Exact dimer ground states of a spin-3/2 chain with one dimer per cell

Each cell n ∈ ℤ has spins aₙ and bₙ of length 3/2 (ħ = 1), in that order. With Tₙ = aₙ + bₙ,

H = D + λV, D = Σₙ 0.5 Tₙ², V = Σₙ [bₙ·Tₙ₊₁ + 2 aₙ₊₁·Tₙ].

Singlets on these dimers have energy 0. Bracket the range −λ₋ ≤ λ ≤ λ₊ in which no state is lower.

Bounds are rounded outwards (lower ones down, upper ones up), but values after ≈ are rounded to the nearest. Percentages come from the printed bounds.

If C is a spin, or a sum of spins, outside a dimer of total spin T, and has length at most ℓ, then −r T²/2 ≤ C·T ≤ ℓ T²/2, with r = 1 for ℓ = ½ and ℓ + 1 otherwise, the triplet being the worst case. H ≥ 0 as long as each dimer's term in D pays for its terms in λV.

For λ > 0, the terms of V, grouped by dimer, obey (bₙ₋₁ + aₙ₊₁)·Tₙ + aₙ₊₁·Tₙ ≥ −(4 + 5/2) Tₙ²/2, so λ₊ ≥ 2/13. H is also the sum of the translates of

(1/3) T₁² + (1/6) T₂² + λ[b₁·T₂ + 2 a₂·T₁],

which on a₁…b₂ first turns negative at |λ| = 0.3333 for total spin 0, 0.1646 for 1, 0.2303 for 2 and 0.3333 for 3 (and no sooner for any other), so λ₊ ≥ 0.164.

Any state with ⟨λV⟩ < 0 wins once |λ| > ⟨D⟩/|⟨V⟩|. Trial states that gained little or nothing are left out. As a product state that repeats every cell, couple b₁ with a₂ to a singlet, so that ⟨b₁·a₂⟩ = −15/4. Per cell this has ⟨D⟩ = 15/4 and ⟨V⟩ = −45/4, so λ₊ ≤ 1/3. The best state of a finite run, with singlets elsewhere, gives λ₊ ≤ 0.3223 on a₁…b₂ (total spin 1) and 0.2493 on a₁…b₃ (1). Matrix-product states of bond dimension χ give λ₊ ≤ 0.8108/3.8645 ≤ 0.2099 (χ = 4), 0.6949/3.6270 ≤ 0.1916 (χ = 8), 0.6401/3.3852 ≤ 0.1891 (χ = 16) and 0.6440/3.4102 ≤ 0.1889 (χ = 32). The shares printed above for a₁…b₂ are rounded, so its optimized bound below is higher. Sharing each term among its copies in a cluster, equally or optimally, gives these lower bounds on λ₊:

best cluster tried of each length | equal shares | optimized | short of 0.1889 by | time
a₁…b₂ | 0.161 | 0.1649 | 13% | 0.04 s
a₁…a₃ | 0.152 | 0.174 | 7.9% | 0.09 s
a₁…b₃ | 0.166 | 0.1817 | 3.8% | 0.7 s

So 0.1817 ≤ λ₊ ≤ 0.1889. The lower bound comes from the row a₁…b₃, and the upper from the state with χ = 32, by separate certificates that are not printed.

For λ < 0, the terms of −V, grouped by dimer, obey −(bₙ₋₁ + aₙ₊₁)·Tₙ − aₙ₊₁·Tₙ ≥ −(3 + 3/2) Tₙ²/2, so λ₋ ≥ 2/9. H is also the sum of the translates of

(1/3) T₁² + (1/6) T₂² + λ[b₁·T₂ + 2 a₂·T₁],

which on a₁…b₂ first turns negative at |λ| = 0.2361 for total spin 1, 0.2790 for 2, 0.3232 for 3 and 0.3643 for 4 (and no sooner for any other), so λ₋ ≥ 0.236.

As a product state that repeats every cell, point a₁, b₁ up. Per cell this has ⟨D⟩ = 6 and ⟨V⟩ = 27/2, so λ₋ ≤ 4/9 ≈ 0.4444. Finite runs give λ₋ ≤ 0.3332 on a₁…b₃ (total spin 1). Matrix-product states give λ₋ ≤ 1.1392/3.8321 ≤ 0.2973 (χ = 8), 0.4104/1.5716 ≤ 0.2612 (χ = 16) and 0.4638/1.7882 ≤ 0.2594 (χ = 32). Clusters give these lower bounds on λ₋:

best cluster tried of each length | equal shares | optimized | short of 0.2594 by | time
a₁…b₂ | 0.223 | 0.236 | 9.0% | 0.04 s
a₁…a₃ | 0.217 | 0.240 | 7.5% | 0.08 s
a₁…b₃ | 0.222 | 0.243 | 6.3% | 0.7 s

So 0.243 ≤ λ₋ ≤ 0.2594. The lower bound comes from the row a₁…b₃, and the upper from the state with χ = 32, by separate certificates that are not printed.